Where the heavier nuclei go in LiH₃⁵⁺ as an uneven chain

Sites 1–4 are fixed on the z axis at 0, 0.7, 1.4 and 2.8. Arrangement I has Li on 1; II has Li on 2; III has Li on 3; IV has Li on 4. The other sites hold protons. An electron in ℝ³ has H = −½Δ − Σ Zᵢ/rᵢ in atomic units, Zᵢ being the 4 charges and rᵢ its distances to them. How do I, II, III and IV rank by the ground energy E, and by E + U with the nuclear repulsion U?

Bounds are rounded outwards (lower ones down, upper ones up). Differences and the percentage come from the printed bounds.

First, each one's point group, its repulsion, and the upper bound from an atomic orbital exp(−Zᵢrᵢ) on the best site:
I (C∞v): U = 4/0.7 + 4/1.4 + 1/2.1 + 3/2.8 is in [10.1190, 10.1191]. Site 1 feels the potential 1/0.7 + 1/1.4 + 1/2.8 ≈ 2.50, and gives E ≤ −6.93.
II (C∞v): U = 6/0.7 + 2/1.4 + 3/2.1 + 1/2.8 is in [11.7857, 11.7858]. Site 2 feels the potential 2/0.7 + 1/2.1 ≈ 3.33, and gives E ≤ −7.70.
III (C∞v): U = 4/0.7 + 6/1.4 + 1/2.1 + 1/2.8 is in [10.8333, 10.8334]. Site 3 feels the potential 1/0.7 + 2/1.4 ≈ 2.86, and gives E ≤ −7.28.
IV (C∞v): U = 2/0.7 + 4/1.4 + 3/2.1 + 3/2.8 is in [8.2142, 8.2143]. Site 4 feels the potential 1/1.4 + 1/2.1 + 1/2.8 ≈ 1.55, and gives E ≤ −6.04.

By Lieb's monotonicity theorem, E can't fall if none of the 6 distances shrinks. No matching of equal nuclei does that for any two of I, II, III and IV.

Write E = −k²/2. Relative to −½Δ + k²/2, each k/rᵢ has the eigenvalue 1/n on the nth shell of Sturmians (hydrogen orbitals with exponent k) about its site. Raising these to 1/(N+1) past shell N can only strengthen the attraction, and dropping them only weaken it, so finite matrices enclose E (Birman–Schwinger). The table has these enclosures, and how many of the 6 pairs they order.
N | I | II | III | IV | by E | by E+U | time
2 | [−8.42, −5.87] | [−8.73, −6.54] | [−8.43, −5.93] | [−8.02, −4.69] | 0 | 0 | 40 ms
4 | [−7.49, −6.54] | [−8.03, −7.27] | [−7.61, −6.95] | [−6.67, −5.33] | 2 | 3 | 40 ms
6 | [−7.25, −6.80] | [−7.86, −7.57] | [−7.47, −7.24] | [−6.32, −5.73] | 5 | 6 | 60 ms
8 | [−7.17, −6.95] | [−7.82, −7.67] | [−7.43, −7.31] | [−6.20, −5.89] | 6 | 6 | 90 ms
12 | [−7.115, −7.040] | [−7.782, −7.736] | [−7.401, −7.361] | [−6.13, −6.00] | 6 | 6 | 0.2 s

With the best bounds above, the differences in E are III − II in [0.335, 0.421], I − III in [0.24, 0.37] and IV − I in [0.91, 1.08]. So II < III < I < IV. The widest enclosure is 5.6% of the least difference between II and IV, 1.606. The differences in E + U are I − IV in [0.82, 1.00], III − I in [0.35, 0.47] and II − III in [0.531, 0.618]. So IV < I < III < II.